Bounds on the magnetization curve of the spin-1 Heisenberg antiferromagnet on the Shastry–Sutherland lattice, J = (1, 2/3)

Spins 1 sit on the infinite Shastry–Sutherland lattice (a square lattice with orthogonal diagonal dimers, equivalent to the tiling 3².4.3.4). Its 2D cell has four sites (A1 to A4), and A2(−1,0) is A2 shifted by (−1,0) cells. Each cell's ten bonds form two symmetry classes:
class 1, J₁ = 1: A1–A2, A1–A2(−1,0), A1–A3, A1–A3(0,1), A2–A4, A2–A4(0,1), A3–A4, A3–A4(−1,0) (making a connected net)
class 2, J₂ = 2/3: A1–A4(−1,1), A2–A3 (making dimers)
H = Σ J Sᵢ·Sⱼ − h Σ Sᶻᵢ counts each bond once, with ħ = 1. Bound the ground-state energy per site e at every h ≥ 0, and the field h* at which all spins become polarized.

Decimal bounds and ranges are rounded outwards (lower ends down, upper ends up). Gaps and the trial energy's size come from the rounded bounds.

Let c₁, c₂ be the mean of ⟨S·S⟩ over each class, and m that of ⟨Sᶻ⟩. Then e = 2c₁ + (1/3)c₂ − hm. A piece with total spin T has Tᶻ ≤ T, so any rising line under its levels, plotted against T, is an operator inequality in Tᶻ. Averaged over the piece's symmetry copies, it holds for these means in any state. S₁, S₂, … are a piece's spins as listed, and a sum of spins shares its letter with its quantum number.

The bond A1–A2 has levels −2, −1, 1 at T = 0, 1, 2, so c₁ ≥ max[−2, 2m − 2, 4m − 3].
The bond A1–A4(−1,1) likewise gives c₂ ≥ max[−2, 2m − 2, 4m − 3].
(a) On the triangle {A1, A2, A3}, T = S₁+S₂+S₃ gives S₁·S₂ + S₁·S₃ + S₂·S₃ = (1/2)T(T+1) − 3. Its lowest level for each T is −3, −2, 0, 3 at T = 0, 1, 2, 3, and Tᶻ averages to 3m. So
  2c₁ + c₂ ≥ max[−3, 3m − 3, 6m − 4, 9m − 6].
(b) On the square {A1, A4, A2, A3} (opposite corners first), K = S₁+S₂, L = S₃+S₄ and T = K+L give K·L = (1/2)T(T+1) − (1/2)L(L+1) − (1/2)K(K+1). Its lowest level for each T is −6, −5, −3, 0, 4 at T = 0, 1, 2, 3, 4, and Tᶻ averages to 4m. So
  4c₁ ≥ max[−6, 4m − 6, 8m − 7, 12m − 9, 16m − 12].
(c) On the 5-site piece {A1, A2(−1,0), A3(0,1), A2, A3}, K = S₄+S₅, L = S₂+S₃+K and T = S₁+L give 2S₁·L + S₄·S₅ = T(T+1) − L(L+1) + (1/2)K(K+1) − 4. Its lowest level for each T is −6, −8, −9, −9, −1, 9 at T = 0, 1, 2, 3, 4, 5, and Tᶻ averages to 5m. So
  8c₁ + c₂ ≥ max[−9, 40m − 33, 50m − 41].

Minimizing e under these, with c₁ ≤ 1, c₂ ≤ 1 and |m| ≤ 1, gives a broken line:
h | optimal c₁, c₂ | optimal m | e ≥
0 to 1/3 | −1, −1 | 0 | −7/3
1/3 to 11/3 | −23/20, 1/5 | 3/10 | −67/30 − (3/10)h
11/3 to 14/3 | −13/12, 1/6 | 1/3 | −19/9 − (1/3)h
14/3 to 6 | −3/4, 1/2 | 1/2 | −4/3 − (1/2)h
6 to 7 | −1/4, 1/2 | 2/3 | −1/3 − (2/3)h
7 to 25/3 | 0, 3/4 | 3/4 | 1/4 − (3/4)h
above 25/3 | 1, 1 | 1 | 7/3 − h
As e is concave in h, and its slope is at least −1, only the corners need proof, each by a positive combination of the inequalities. For example:
  h = 0: e = (1/9)(2c₁ + c₂) + (2/9)(8c₁ + c₂) ≥ −1/3 − 2 = −7/3
  h = 14/3: e = (1/3)(2c₁ + c₂ − 6m) + (4/3)(c₁ − 2m) ≥ −4/3 − 7/3 = −11/3
  h = 25/3: e = (4/3)(c₁ − 4m) + (1/3)(2c₁ + c₂ − 9m) ≥ −4 − 2 = −6

Trial states give upper bounds. In the cone state the spins have azimuth 0° at A1, 180° at A2, 180° at A3, 0° at A4 in every cell, and one polar angle θ. So e ≤ −(5/3) sin²θ + (7/3) cos²θ − h cos θ, which is least at cos θ = (1/8)h, up to 1.
State 1 has A1 and A4 down and the rest up: c₁ = −1, c₂ = 1 and m = 0, so e ≤ −5/3.
State 2 has all spins up: c₁ = 1, c₂ = 1 and m = 1, so e ≤ 7/3 − h.

The pieces are added one at a time below. Gaps are relative to 1.666, the size of the trial energy at h = 0. The last column is what the inequalities allow once e is at most the trial energy, before that is rounded.
h | e ≥ from bonds | with (a) | with (b) | with (c) | e ≤ | gap | m over its saturated value
0 | −4.667 | −3.667 | −3.000 | −2.334 | −1.666 (state 1) | 40% | ≤ 0.43
2 | −4.667 | −3.667 | −3.000 | −2.834 | −1.916 (cone) | 55% | ≤ 0.61
4 | −4.667 | −3.778 | −3.445 | −3.445 | −2.666 (cone) | 47% | 0.09 to 0.77
6 | −5.334 | −4.667 | −4.334 | −4.334 | −3.916 (cone) | 25% | 0.27 to 0.90
8 | −6.334 | −5.778 | −5.750 | −5.750 | −5.666 (state 2) | 5.0% | 0.66 to 1.00

Above h = 25/3 the lower bound equals the polarized state's energy, so h* ≤ 25/3. The cone is lower than that state up to h = 8. So 8.000 ≤ h* ≤ 8.334.